Carrying a lower bound's operators from one molecule to another: 5 electrons in 4 orbitals of the radical N#C[As]C#N

The radical C₂AsN₂ (SMILES N#C[As]C#N, with its heavy atoms numbered from the left). Bond lengths in Å: C4–N5 1.15. We keep 5 electrons in 4 atom-centred combinations of ROHF/def2-SVP orbitals of the doublet, and freeze the other 54. They are 1 = sp(N5), 2 = p(C4), 3 = p(N5), 4 = p(As).

Let a_p and b_p remove an up and a down electron from orbital p, and E_pq = a_p†a_q + b_p†b_q. Then H = Σ h_pq E_pq + ½ Σ (pq|rs) (E_pq E_rs − δ_qr E_ps) is defined by these rounded integrals, with h_pq = h_qp and (pq|rs) = (qp|rs) = (rs|pq). Any others are set to zero. That can drop small repulsion integrals, apart from their mean field, which we add to h. With that and the rounding, this H is only a model of the active space. Energies are in millihartree.
h11 = −2467, h22 = −1688, h33 = −2271, h44 = −1102, h23 = −167, h24 = −71, h34 = 1
(11|11) = 764, (11|22) = 323, (11|33) = 659, (11|44) = 150, (22|22) = 638, (22|33) = 384, (22|44) = 243, (33|33) = 748, (33|44) = 165, (44|44) = 385
(12|12) = 5, (13|13) = 89, (23|23) = 7, (24|24) = 3
(11|23) = −21, (11|24) = −5, (11|34) = 9, (22|23) = −9, (22|24) = −4, (33|23) = −11, (33|24) = −7, (33|34) = 10, (44|23) = −4
(12|13) = −12, (13|14) = 2

E₀ is the lowest energy of this finite-basis H for 5 electrons with total spin 1/2. ⟨H⟩ is linear in the moments γ_pq = ⟨E_pq⟩ and Γ(pq|rs) = ⟨E_pq E_rs⟩ − δ_qr γ_ps, the spin-free one- and two-electron reduced density matrices (RDMs). As H is real, we can take the state to be real, with γ_pq = γ_qp and Γ(pq|rs) = Γ(rs|pq) = Γ(qp|sr). Minimizing ⟨H⟩ over all values of the moments that meet a chosen set of necessary conditions is a semidefinite program, and gives a lower bound (the variational 2-RDM method, or bootstrap).

Our operators are the excitations E_pq, the triplet excitations M_pq = √6 b_p†a_q, the singlet pairs S_pq = b_q a_p + b_p a_q, the triplet pairs T_pq = √6 a_q a_p, the hole pairs S† and T†, and c_p = √2 a_p and c†. The square roots only clear fractions. Averaging a state over all directions of its spin leaves γ and Γ unchanged, so we always do so, for trial states too. Then γ and Γ determine the averages of our operators' products. Normal ordering gives
⟨M_pq†M_rs⟩ = 3δ_pr γ_qs − Γ(qp|rs) − 2Γ(qs|rp)
⟨S_pq†S_rs⟩ = Γ(pr|qs) + Γ(ps|qr)
For holes, add 2δ_pq w_rs + 2δ_rs w_pq − δ_ps w_rq − δ_rq w_ps to each Γ(pq|rs), where w = δ − γ.

The N-representability conditions that we impose are:
- Sum rules, two for the number of electrons and one for the total spin: Σ γ_pp = 5, Σ_r Γ(pq|rr) = 4γ_pq and Σ Γ(pq|qp) = −4.
- Box bounds: 0 ≤ γ_pp ≤ 2, 0 ≤ Γ(pp|qq) ≤ 4, and any other γ is within ±1 and Γ within ±2.
- ⟨A†A⟩ ≥ 0 for each single operator A above.
- The square O†O has ⟨O†O⟩ ≥ 0 for every real combination O of the operators in a chosen basis, so that their moment matrix ⟨A†B⟩ is positive semidefinite. It has a block for each type of operator, and the constant 1 counts as type E. Complete blocks give the P (S, T), Q (S†, T†) and G (E, M) conditions.

This H is small enough to diagonalize, so we do that first. To make a trial state, we take the main kets of the exact lowest state, and optimize and round their amplitudes. This trial state, which we don't normalize, gives an upper bound. In its kets, pq creates the singlet pair a_p†b_q† + a_q†b_p†, pp creates a_p†b_p†, and a lone p creates a_p†.
ψ = 100|11 23 4⟩ + 76|11 33 4⟩ + 73|11 22 4⟩ − 25|11 22 3⟩ − 25|11 44 3⟩ + 19|11 33 2⟩ − 16|11 44 2⟩ − 13|11 24 3⟩ − 7|22 33 4⟩
Its energy is U ≈ −6581.828, and its correlation energy, counted from the determinant of its most occupied natural orbitals, is 29. The orbitals hold 2.00, 0.99, 1.02 and 1.00 electrons, each rounded separately. By the gap we mean U minus the lower bound, and by a gain or loss a rise or fall of the lower bound. We also solve with complete blocks beforehand, and use that bound and E₀ to judge our progress and decide when to stop.

We start with the operators that act only within orbitals {1, 4} or {2, 3}:
Complete blocks: c, c†
Block E: 1, E11, E14, E22, E23, E32, E33, E41, E44
Block M: M11, M14, M22, M23, M32, M33, M41, M44
Block S: all but S12, S13, S24 and S34
Block S†: all but S12†, S13†, S24† and S34†
Block T: T14, T23
Block T†: T14†, T23†
The bound is then −6770.3.

At each step we look for single operators or small groups that would rule out the current minimizer, and shortlist them, mainly by cheap estimates that use ψ. We try each candidate by solving again, and keep the one that raises the bound most per operator. Those that we show or work through are picked afterwards: the winner, and a sample that favours large gains and violations. Choices are made before rounding, and ties or very near ties are broken arbitrarily. Gains, losses and computed bounds follow from the rounded gaps, so a very small gain or loss shows as zero. Moments, matrix entries, weights and other diagnostics are each rounded from unrounded values, so they can disagree in the last digits, or show as zero when small. Numbers are computed in floating point unless they are called proved. Proved bounds are rounded outwards, and the windows between them come from the printed numbers, as do percentages. By the minimizer we mean the optimal moments, taken near their analytic centre if they aren't unique.

In tables, O combines the new operators, and perhaps some already in the basis, so that its square has a negative average at the minimizer.

Steps 1 to 4, showing only what we keep:
step | gap | add | O | ⟨O†O⟩ | in ψ | gain
1 | 188.5 | E34 | E34 + 0.8 E33 − 0.8 E44 | −5.7 | 0.51 | 68.6
2 | 119.9 | E24 | E24 − 0.7 E33 + 0.7 E44 | −5.2 | 0.66 | 32.0
3 | 87.9 | E42 | E42 − E44 + 0.6 E22 | −1.8 | 0.42 | 51.2
4 | 36.7 | M13 | M13 − 0.8 M41 | −7.7 | 1.9 | 16.3

The dual solution is a certificate: it writes ⟨H⟩ as the bound plus nonnegative terms, such as weighted squares. A term's slack is its value in ψ, so the slacks add up to the gap and show where the bound, or ψ, falls short. In a tight certificate, an operator's square can therefore have a large weight only if the operator nearly annihilates ψ. A certificate's split into squares isn't unique, so squares that we quote in different places can come from different splits.

Step 5. The gap is 20.44. We try 21 candidates, and show 8.
Terms with most slack, taking at most one from each block: the square of c2 − 0.92 c3 − 0.47 c4 with weight 39 has 6; the square of E22 − 0.72 E34 − 0.55 E33 − 0.89 + … with weight 24 has 4.4.
(a) The minimizer has Γ(23|34) = −0.85 (−0.13 in ψ; coefficient 0 in ⟨H⟩) and Γ(23|24) = 0.44 (0.10 in ψ; coefficient 0 in ⟨H⟩). For A = M32, B = M24 and C = M33,
⟨A†A⟩ = 3γ22 − 2Γ(22|33) − Γ(23|32) = 0.87
⟨A†B⟩ = −3Γ(23|24) = −1.31, ⟨B†B⟩ = 3γ44 − 2Γ(22|44) − Γ(24|42) = 1.50
⟨A†C⟩ = 3γ23 − 3Γ(23|33) = 1.28, ⟨B†C⟩ = −2Γ(23|34) − Γ(24|33) = 1.29, ⟨C†C⟩ = 3γ33 − 3Γ(33|33) = 2.13
So O = A + 0.8B − 0.7C has ⟨O†O⟩ = −2.5, against 0.53 in ψ.
Adding M24 gains 10.56.
(b) The minimizer has Γ(23|24) = 0.44 (0.10 in ψ; coefficient 0 in ⟨H⟩) and Γ(33|34) = −0.22 (0.01 in ψ; coefficient 20 in ⟨H⟩, counting every term with this moment). For A = S34†, B = S22† and C = S33†,
⟨A†A⟩ = 2 − γ33 − γ44 + Γ(33|44) + Γ(34|43) = 0.25
⟨A†B⟩ = 2Γ(23|24) = 0.87, ⟨B†B⟩ = 4 − 4γ22 + 2Γ(22|22) = 0.72
⟨A†C⟩ = −2γ34 + 2Γ(33|34) = −0.22, ⟨B†C⟩ = 2Γ(23|23) = 0.56, ⟨C†C⟩ = 4 − 4γ33 + 2Γ(33|33) = 0.58
So O = A − 0.9B + 0.6C has ⟨O†O⟩ = −1.4, against 0.17 in ψ.
Adding S34† gains 3.52.
Gains from other candidates: E43 → 10.13; M12 → 0.00; M42 → 3.02; S24† → 4.53; T34 → 7.99; T12† → 0.00.
We keep M24, which moves an electron from p(As) to p(C4) and flips its spin. The new certificate has M24 in the square of M22 − 0.97 M23 − 0.22 M24 + 0.18 M33 + …, with weight 31, and its cross terms with M24 supply −40 of the coefficient −142 of γ24 in ⟨H⟩.

Steps 6 to 10, showing only what we keep:
step | gap | add | O | ⟨O†O⟩ | in ψ | gain
6 | 9.88 | M42 | M22 + 0.9 M33 + 0.6 M42 | −0.30 | 0.28 | 5.16
7 | 4.72 | M43 | M23 + M32 + 0.7 M43 − 0.5 M42 + 0.3 M24 | −0.23 | 0.16 | 1.20
8 | 3.52 | S24† | S44† + 0.5 S24† + 0.2 S22† | −0.063 | 0.012 | 0.52
9 | 3.00 | S24 | S22 + 0.8 S44 − 0.6 S23 − 0.6 S24 | −0.069 | 0.010 | 0.79
10 | 2.211 | S34† | S11† + 0.9 S34† + 0.5 S24† | −0.24 | 0.045 | 0.310

With 10 operators added, the gap is 1.901. We stop here, and accept this gap against the 0.976 that complete blocks would leave. We try removing each operator in turn, and drop 20 that add little. We keep these, with a gap of 1.901:
Block E: 1, E22, E23, E24, E32, E33, E34, E42, E44
Block M: all but M12, M13, M14, M21, M31, M34 and M41
Block S: all but S12, S13, S14 and S34
Block S†: all but S12†, S13† and S14†

The sum-of-squares certificate for the conditions that we chose, rounded to rational numbers and verified in exact arithmetic, proves E₀ ≥ −6583.729. These are some of its main squares:
weight | operator | slack
145 | E44 − 0.67 E33 + 0.32 E32 − 0.45 + … | 0.17
54 | S22 − 0.87 S23 + 0.29 S33 − 0.23 S24 + … | 0.24
48 | M23 − 0.61 M22 + 0.19 M33 + 0.17 M24 + … | 0.50
26 | M32 − 0.8 M33 + 0.32 M24 − 0.14 M22 + … | 0.60
The operator E33 − E32 takes an electron from the antibonding combination of p(N5) and p(C4), φ3 − φ2 (where φ_p is orbital p), which holds only 0.10 electrons. So its square averages to only 0.20 in ψ, against 1.4 for E33 alone.
The operator S22 − S23 takes an electron from the antibonding combination of p(C4) and p(N5), φ2 − φ3, which holds only 0.10 electrons. So its square averages to only 0.18 in ψ, against 0.67 for S22 alone.
The operator M23 − M22 takes an electron from the antibonding combination of p(N5) and p(C4), φ3 − φ2, which holds only 0.10 electrons. So its square averages to only 0.26 in ψ, against 1.1 for M23 alone.

With the trial state, we have proved −6583.729 ≤ E₀ ≤ −6581.827, a window of 1.902, or 6.6% of ψ's correlation energy. Our earlier diagonalization gave E₀ ≈ −6581.953, so the lower bound is off by 1.776 and the upper by 0.126.

The next molecule: The radical C₃H₆N (SMILES CCC=[N], with its heavy atoms numbered from the left). Bond lengths in Å: C3–N 1.22. We keep 5 electrons in 4 atom-centred combinations of ROHF/6-31G orbitals of the doublet, and freeze the other 26. They are 1 = sp(N), 2 = p′(N), 3 = p(N), 4 = p(C3). We choose molecules whose active orbitals, when localized, have the same pattern of σ and π bonds, if any. We number each one's orbitals to match the last as well as we can, by their integrals and mean-field density, and carry each operator over by those numbers. H now has these integrals:
h11 = −2870, h22 = −2502, h33 = −2643, h44 = −1688, h12 = −1, h34 = −135
(11|11) = 764, (11|22) = 604, (11|33) = 657, (11|44) = 307, (22|22) = 621, (22|33) = 604, (22|44) = 350, (33|33) = 730, (33|44) = 360, (44|44) = 626
(12|12) = 89, (13|13) = 100, (14|14) = 3, (23|23) = 33, (34|34) = 6
(11|34) = −21, (22|34) = −13, (33|34) = −16, (44|34) = −11
(13|14) = −9

As before, we first diagonalize H, solve with complete blocks, and make a trial state:
ψ = 50|11 34 2⟩ + 36|11 33 2⟩ + 28|11 44 2⟩ + 5|11 23 4⟩ − 3|33 44 2⟩
Its energy is U ≈ −7828.959, and its correlation energy, counted from the determinant of its most occupied natural orbitals, is 34. The orbitals hold 2.00, 1.00, 1.08 and 0.92 electrons.

With the same 31 operators, the bound is −7878.6 and the gap is 49.6. This is what removing some of them would lose, for the last H and for this one:
operator | loss before | loss now
1 | 0.083 | 3.6
E22 | 0.107 | 17.5
E34 | 0.663 | 33.9
M11 | 77.7 | 50.3
M23 | 1.79 | 12.6
M33 | 1.11 | 31.0
M42 | 0.186 | 0.0
M44 | 1.28 | 13.6
S11† | 66.3 | 160.1
S22† | 0.459 | 96.4

Step 1. The gap is 49.6. We try 23 candidates, and show 8.
Slack in each block or other part of the certificate, leaving out any that rounds to zero: box bounds 2, single operators 1, E 14, M 13, S 14, S† 6.
Terms with most slack: the square of E44 − 0.82 E33 − 0.8 E22 + 0.55 E34 + … with weight 37 has 14; the square of S44 − 0.27 S33 + … with weight 50 has 11.
The off-diagonal moments that lower the minimizer's energy most, relative to ψ, are Γ(12|21) = −1.16 (−1.00 in ψ; coefficient 89 in ⟨H⟩), Γ(13|13) = −0.15 (−0.03 in ψ; coefficient 100 in ⟨H⟩) and Γ(34|44) = 0.82 (0.40 in ψ; coefficient −22 in ⟨H⟩).
add | O | ⟨O†O⟩ | in ψ | gain
E43 | E44 − 0.9 E43 | −1.1 | 0.21 | 42.5
M12 | M12 + 0.7 M22 | −3.1 | 1.5 | 0.0
M21 | M11 + 0.7 M21 | −3.0 | 1.5 | 0.0
M34 | M34 − 0.9 M33 | −1.2 | 0.22 | 42.9
S12 | S12 − S22 | −1.7 | 1.0 | 0.0
S34 | S44 − 0.7 S34 | −1.7 | 0.02 | 44.0
T13†, T14† | T13† + 0.8 T14† | −0.58 | 0 | 7.9
c1†, c2† | c1† + 0.7 c2† | −1.0 | 0.49 | 1.5
We keep S34, which takes a singlet pair from p(N) and p(C3). The operator S34 − 1.1 S44 takes an electron from the antibonding combination of p(N) and p(C3), φ3 − 1.1φ4, which holds only 0.08 electrons. So its square averages to only 0.18 in ψ, against 1.4 for S34 alone. The new certificate has S34 in the square of S44 − 0.52 S34 − 0.09 S33 + 0.04 S11 + …, with weight 123, and its cross terms with S34 supply −10 of the coefficient −18 of Γ(13|14) in ⟨H⟩.

Step 2. The gap is 5.63. We try 22 candidates, and show 8.
Slack by part: box bounds 2.0, single operators 0.4, E 1.2, M 1.0, S 0.8, S† 0.2.
Off the diagonal, the energy is lowered most by Γ(23|32) = −0.74 (−0.64 in ψ; coefficient 33 in ⟨H⟩), γ12 = 1 (0.00 in ψ; coefficient −2 in ⟨H⟩) and Γ(13|13) = −0.036 (−0.025 in ψ; coefficient 100 in ⟨H⟩).
add | O | ⟨O†O⟩ | in ψ | gain
E12 | E12 − 0.6 E22 | −0.84 | 0.36 | 1.90
E21 | E21 − E22 | −2.0 | 2.0 | 0.00
E41 | E42 + 0.8 E32 − 0.7 E41 | −0.67 | 0.69 | 0.00
M12 | M12 + 0.6 M22 | −2.5 | 1.1 | 0.00
M21 | M11 + 0.6 M21 | −2.5 | 1.1 | 0.00
S12 | S22 − 0.8 S12 | −2.6 | 0.64 | 0.00
T14†, T23†, T24† | T14† + 0.8 T24† + 0.4 T23† | −2.9 | 0.31 | 0.00
c1†, c2† | c1† + 0.6 c2† | −0.83 | 0.36 | 1.85
We keep E12, which moves an electron from p′(N) to sp(N). Since E12 puts an electron into the nearly full sp(N), it nearly annihilates ψ, and its square averages to only 0.0014 there. The new certificate has E12 in the square of E12 − 0.06, with weight 17, and its cross terms with E12 supply all of the coefficient −2 of γ12 in ⟨H⟩.

Step 3. The gap is 3.73. We try 22 candidates.
Slack by part: single operators 0.41, E 1.55, M 0.94, S 0.68, S† 0.15.
Off the diagonal, the energy is lowered most by Γ(23|32) = −0.74 (−0.64 in ψ; coefficient 33 in ⟨H⟩), Γ(13|13) = −0.036 (−0.025 in ψ; coefficient 100 in ⟨H⟩), Γ(13|14) = 0.061 (0.043 in ψ; coefficient −18 in ⟨H⟩) and γ12 = 0.06 (0.00 in ψ; coefficient −2 in ⟨H⟩).
As a check, we then solve for each operator not yet in block E, with these gains: E11 → 0.00; E13 → 0.00; E14 → 0.00; E21 → 0.05; E31 → 0.00; E41 → 0.00; E43 → 0.02.
And for each not yet in block M: M12 → 0.00; M13 → 0.00; M14 → 0.00; M21 → 0.08; M31 → 0.00; M34 → 1.76; M41 → 0.00.
And for each not yet in block S: S12 → 0.06; S13 → 0.00; S14 → 0.00.
The same check in block S† gives only gains that round to zero.
The best of these is also the best of our candidates. We keep M34, which moves an electron from p(C3) to p(N) and flips its spin. The operator M34 + 0.9 M44 puts an electron into the bonding combination of p(N) and p(C3), φ3 + 0.9φ4, which already holds 1.92 electrons. So its square averages to only 0.22 in ψ, against 0.72 for M34 alone. The new certificate has M34 in the square of M34 − 0.82 M43 − 0.78 M33 + 0.45 M44 + …, with weight 49, and its cross terms with M34 supply −229 of the coefficient −270 of γ34 in ⟨H⟩.

With 3 operators added, the gap is 1.969. We stop here, and accept this gap against the 1.231 that complete blocks would leave. We try removing each operator in turn, and drop 13 that add little. We keep these, with a gap of 1.976:
Block E: 1, E12, E22, E34, E44
Block M: M11, M22, M33, M34, M43, M44
Block S: S11, S22, S33, S34, S44
Block S†: S11†, S22†, S33†, S34†, S44†

The sum-of-squares certificate for the conditions that we chose, rounded to rational numbers and verified in exact arithmetic, proves E₀ ≥ −7830.935. These are some of its main squares:
weight | operator | slack
56 | S44 − 0.37 S34 − 0.3 S33 + 0.05 S22 + … | 0.31
55 | S44† − 0.72 S33† + 0.31 S34† − 0.05 S22† | 0.03
47 | M34 − 0.82 M43 − 0.79 M33 + 0.44 M44 + … | 0.53
13 | M43 − 0.59 M44 + 0.17 M33 − 0.08 M22 | 0.15
To see why S44 and S34 go together, note that S44|11 44 2⟩ = S34|11 34 2⟩. These kets have amplitudes 28 and 50 in ψ, so they cancel in S44 − 0.56 S34. Its square averages to 0.0075 in ψ, against 0.48 for S44 alone.

With the trial state, we have proved −7830.935 ≤ E₀ ≤ −7828.958, a window of 1.977, or 5.8% of ψ's correlation energy. Our earlier diagonalization gave E₀ ≈ −7829.007, so the lower bound is off by 1.928 and the upper by 0.049.

Here is a summary, with the gap that each H has if we give it the final basis, or complete blocks:
molecule | gap at first | added | dropped | kept | gap then | with the final basis | with complete blocks
1 | 188.5 | 10 | 20 | 31 | 1.901 | 483 | 0.976
2 | 49.6 | 3 | 13 | 21 | 1.976 | 1.976 | 1.231